Is there a gap in a qubit chain with the moves 010 ↔ 110 and 011 ↔ 101?

Each site of an infinite chain has the states |0⟩, |1⟩, and H = Σhᵢ, where hᵢ acts on 3 consecutive sites as P₁ + P₂, with orthogonal projectors on
P₁: 2|010⟩ − |110⟩
P₂: |011⟩ − 3|101⟩
Bound Δ, the infimum of the positive spectrum over all finite defects and domain walls between zero-energy states.

All bounds are rounded outwards (lower ones down, upper ones up). The percentage width comes from the printed bounds, as does the percentage after “at least”, which is rounded down.

Up to period 3, the repeating patterns on which no term acts are 0 and 1.

Upper bounds. H maps a finite defect in such patterns only to other shapes and positions of it, and any positive level among these is at least Δ. A search of hundreds of defects for low levels gave this example:
- …000 1110111 000… reaches more than 1000 shapes. Keeping 3, 10, 40, 200, 1000 of them, always adding the narrowest neighbour (widths up to 7, 7, 7, 9, 11), and minimizing ⟨H²⟩/⟨H⟩, which ignores zero modes, gives Δ ≤ 1.72, 0.0829, 0.03159, 0.031111, 0.031104.

On 4 sites, h₁+h₂ splits the strings on which it acts into connected classes:
0010 0110 1010 1110: [[8,−4,0,0], [−4,3,−3,0], [0,−3,17,−4], [0,0,−4,2]]/10, characteristic polynomial x(x − 1)(50x² − 100x + 13), eigenvalues 0, (10 − √74)/10, 1, (10 + √74)/10
0011 0101 0111 1011 1101: [[1,−3,0,0,0], [−3,17,0,0,−4], [0,0,1,−3,0], [0,0,−3,10,−3], [0,−4,0,−3,11]]/10, characteristic polynomial x(2500x⁴ − 10000x³ + 12525x² − 5050x + 187), eigenvalues 0, 0.0411, 0.735, 1.27, 1.96
0100 1100: [[4,−2], [−2,1]]/5, eigenvalues 0, 1

On 5 sites, h₁+h₂+h₃ has these classes:
00010 00110 01010 01110 10010 10110 11010 11110: [[8,−4,0,0,0,0,0,0], [−4,3,−3,0,0,0,0,0], [0,−3,25,−4,0,0,−4,0], [0,0,−4,3,0,−3,0,0], [0,0,0,0,8,−4,0,0], [0,0,0,−3,−4,12,−3,0], [0,0,−4,0,0,−3,19,−4], [0,0,0,0,0,0,−4,2]]/10, eigenvalues 0.0203, 0.0929, 0.153, 0.600, …
the 11 strings connected to 00011: eigenvalues 0.0000471, 0.0363, 0.0449, 0.0612, …
00100 01100 10100 11100: [[8,−4,0,0], [−4,3,−3,0], [0,−3,17,−4], [0,0,−4,2]]/10, characteristic polynomial x(x − 1)(50x² − 100x + 13), eigenvalues 0, (10 − √74)/10, 1, (10 + √74)/10
01000 11000 (and 1 more with this spectrum): [[4,−2], [−2,1]]/5, eigenvalues 0, 1

Lower bounds. Let εₘ be the least nonzero level of m consecutive terms with open ends. Terms more than 2 apart commute, so their products are ≥ 0, and ‖h‖ ≤ 1. Squaring the block and adding its translates, as Knabe did, then gives Δ ≥ (mεₘ − 2²)/(m − 2), which no length below makes positive. More flexibly, a semidefinite program makes Σᵢⱼhᵢhⱼ/(m − |i − j|) − γΣhᵢ/m + Y⊗1 − 1⊗Y ≥ 0 on the block, where Y acts on the excited states of m − 1 terms, within each class of strings that they connect. Over all translates Y cancels and only distant products are missing, so H² ≥ γH and Δ ≥ γ.
m | largest matrix | εₘ ≥ | in the class of | unknowns in Y | γ | seconds
3 | 11 | 0.00004 | 00011 | 17 | fails (≈ −1.1) | 0.02
4 | 23 | 0.00005 | 000011 | 110 | fails (≈ −0.046) | 0.04
5 | 47 | 0.00005 | 0000011 | 462 | 0.0171 | 0.2
6 | 95 | 0.00005 | 00000011 | 1878 | 0.031019 | 2
7 | 191 | 0.00005 | 000000011 | 7526 | 0.031087 | 70
8 | 383 | 0.00005 | 0000000011 | – | not run | 0.1

What mattered at m = 6. Each version of that inequality is limited by a worst block state (uncertified), whose products at distance 0, 1, … add up to about the best γ, in units of its energy. With Y = 0 it has 44, 9, 39, 7, 1, ≈0% of its energy on successive terms, whereas Y forces equal shares.
version | % of its energy in the leading parts of h | products by distance | γ
Y = 0 | P₂: 97, P₁: 3 | 1.000, −0.083, −1.344, 0.009, 0.002, 0.0001 | none
no products beyond distance 2 | P₂: 77, P₁: 23 | 1.000, −0.740, −0.367 | none
full | P₁: 52, P₂: 48 | 1.0000, −0.9230, −0.0616, 0.0144, 0.0011, 0.0001 | 0.031019

So 0.031087 ≤ Δ ≤ 0.031104, a width of 0.055% of the upper bound. The level ε₈ ≤ 0.00006, with 32, 43, 21, 3, 1, <1, ≈0, ≈0% of its energy on successive terms, lies at least 99% below Δ: the ends put it inside the bulk gap.